Replacing the long-range repulsion in 2-vinylnaphthalene by a short-range lower bound

The molecule is C₁₂H₁₀, with the SMILES C=Cc1ccc2ccccc2c1. Its 12 carbons, numbered in that order, have one π orbital each, and the 13 bonds are 1–2–…–12, 3–12 and 6–11. The Hamiltonian is H = −t Σ hᵢⱼ + U Σ nᵢ↑nᵢ↓ + Σ Vᵢⱼ(nᵢ − 1)(nⱼ − 1), where hᵢⱼ = Σσ (c†ᵢσ cⱼσ + h.c.) hops along a bond. Here t = 2.4 eV and U = 11.26 eV. The geometry is idealized as flat, with bonds of 1.4 Å, regular rings, radial bonds from the rings and 120° angles in the chains; 1–2–3–12 is trans. The last sum has each pair of atoms once. At r Å apart, Vᵢⱼ is Ohno's form U/√(1 + (Ur/14.4)²) rounded to 0.01 eV, which at the shortest distances gives 7.59 eV at 1.40 Å, 5.25 eV at 2.425 Å and 4.68 eV at 2.80 Å.

E₀ is the lowest energy of this finite Pariser–Parr–Pople model with 12 π electrons. How much of the repulsion can a short-range model keep, while staying below it as an operator?

Bounds are rounded outwards (lower ones down, upper ones up), and the uniform repulsion W is rounded down. Errors come from the printed numbers.

Up to one-body terms the repulsion is ½Σᵢⱼ Vᵢⱼnᵢnⱼ, with Vᵢᵢ = U. Some of its rows are:
atom 1: 11.26, 7.59, 5.25, 4.68, 3.28, 2.77, 2.20, 1.92, 1.95, 2.31, 2.87, 3.67
atom 2: 7.59, 11.26, 7.59, 5.25, 3.67, 3.28, 2.51, 2.20, 2.31, 2.87, 3.67, 5.25
atom 3: 5.25, 7.59, 11.26, 7.59, 5.25, 4.68, 3.28, 2.77, 2.87, 3.67, 5.25, 7.59
atom 4: 4.68, 5.25, 7.59, 11.26, 7.59, 5.25, 3.67, 2.87, 2.77, 3.28, 4.68, 5.25
atom 5: 3.28, 3.67, 5.25, 7.59, 11.26, 7.59, 5.25, 3.67, 3.28, 3.67, 5.25, 4.68
atom 6: 2.77, 3.28, 4.68, 5.25, 7.59, 11.26, 7.59, 5.25, 4.68, 5.25, 7.59, 5.25

Put xᵢ = nᵢ − 1, so that Σxᵢ = 0; all eigenvalues below are on such neutral vectors. If V − W is positive semidefinite on them, dropping ½x·(V − W)x can only lower the energy. This is Onsager's argument, and it leaves the repulsion W and a one-body potential. The simpler model's ground state, tried in the full H, also gives an upper bound. A uniform on-site W can be as large as V's least eigenvalue, 1.626 eV, whose charge pattern is (0.05, −0.11, 0.31, −0.25, 0.28, −0.49, 0.25, −0.19, 0.19, −0.24, 0.48, −0.29). With W = 1.62 eV, the dropped term's mean in H's numerical ground state is spread over V's eigenvectors as follows.

eigenvalue v | ⟨x²⟩ along it | ½(v − 1.62)⟨x²⟩
1.626 | 0.8832 | 0.003
2.016 | 0.7227 | 0.143
2.607 | 0.5988 | 0.296
2.768 | 0.5687 | 0.326
3.349 | 0.5182 | 0.448
3.675 | 0.5321 | 0.547
6.264 | 0.2821 | 0.655
6.748 | 0.2425 | 0.622
10.636 | 0.1800 | 0.811
11.976 | 0.1281 | 0.663
20.766 | 0.0624 | 0.597

A small semidefinite program then chooses, for each of three ranges, a W that is positive semidefinite on neutral vectors and makes that mean nearly least, and V − W ⪰ 0 is checked exactly after rounding. The longest-ranged W is not shown. The table has each entry where some W isn't 0.

atom or pair | V | W on-site | W up to one bond
1 | 11.26 | 4.20 | 7.31
2 | 11.26 | 2.27 | 5.47
3 | 11.26 | 0.11 | 3.16
4 | 11.26 | 1.66 | 4.40
5 | 11.26 | 3.05 | 5.07
6 | 11.26 | 0.30 | 3.48
7 | 11.26 | 3.09 | 3.37
8 | 11.26 | 1.46 | 5.62
9 | 11.26 | 1.80 | 5.24
10 | 11.26 | 2.91 | 3.29
11 | 11.26 | 0.19 | 4.09
12 | 11.26 | 3.79 | 4.06
1–2 | 7.59 | 0 | 3.08
2–3 | 7.59 | 0 | 1.08
3–4 | 7.59 | 0 | 0.85
3–12 | 7.59 | 0 | 0.80
4–5 | 7.59 | 0 | 1.77
5–6 | 7.59 | 0 | 1.13
6–7 | 7.59 | 0 | 0.69
6–11 | 7.59 | 0 | 1.23
7–8 | 7.59 | 0 | 1.47
8–9 | 7.59 | 0 | 2.23
9–10 | 7.59 | 0 | 1.23
10–11 | 7.59 | 0 | 0.93
11–12 | 7.59 | 0 | 1.33

Each interacting model's energy is certified by Barta's inequality in Lieb's cone of spin-reflection-positive states, in about 12 s. The best determinant found gives −26.371 eV, which is 1.747 eV above the last row's upper bound. Errors are measured from that bound, as shares of this correlation energy.

W | largest eigenvalue of V − W | dropped term's mean in H's state | Σ⟨nᵢ↑nᵢ↓⟩ in the simpler model | E₀ ≥ | E₀ ≤ | lower bound's error
none (Hartree) | 20.77 | 8.934 | 3.00 | −38.668 | −26.274 | 604%
uniform on-site | 19.15 | 5.111 | 2.71 | −34.040 | −27.092 | 339%
on-site | 18.72 | 4.247 | 2.60 | −33.031 | −27.265 | 281%
up to one bond | 13.28 | 1.842 | 2.48 | −30.126 | −27.919 | 115%
up to two bonds | 9.63 | 0.828 | 2.41 | −28.997 | −28.059 | 50%
all of V | 0.00 | 0.000 | 2.36 | −28.119 | −28.118 | –

Cutting V off in the fluctuations x, while keeping the one-body potential, isn't safe. Taking U alone or U and the bonds' Vᵢⱼ as W leaves least eigenvalues of −9.63 and −11.92 eV in V − W, and gives energies of about −15.974 and −41.742 eV, the first of which is above E₀.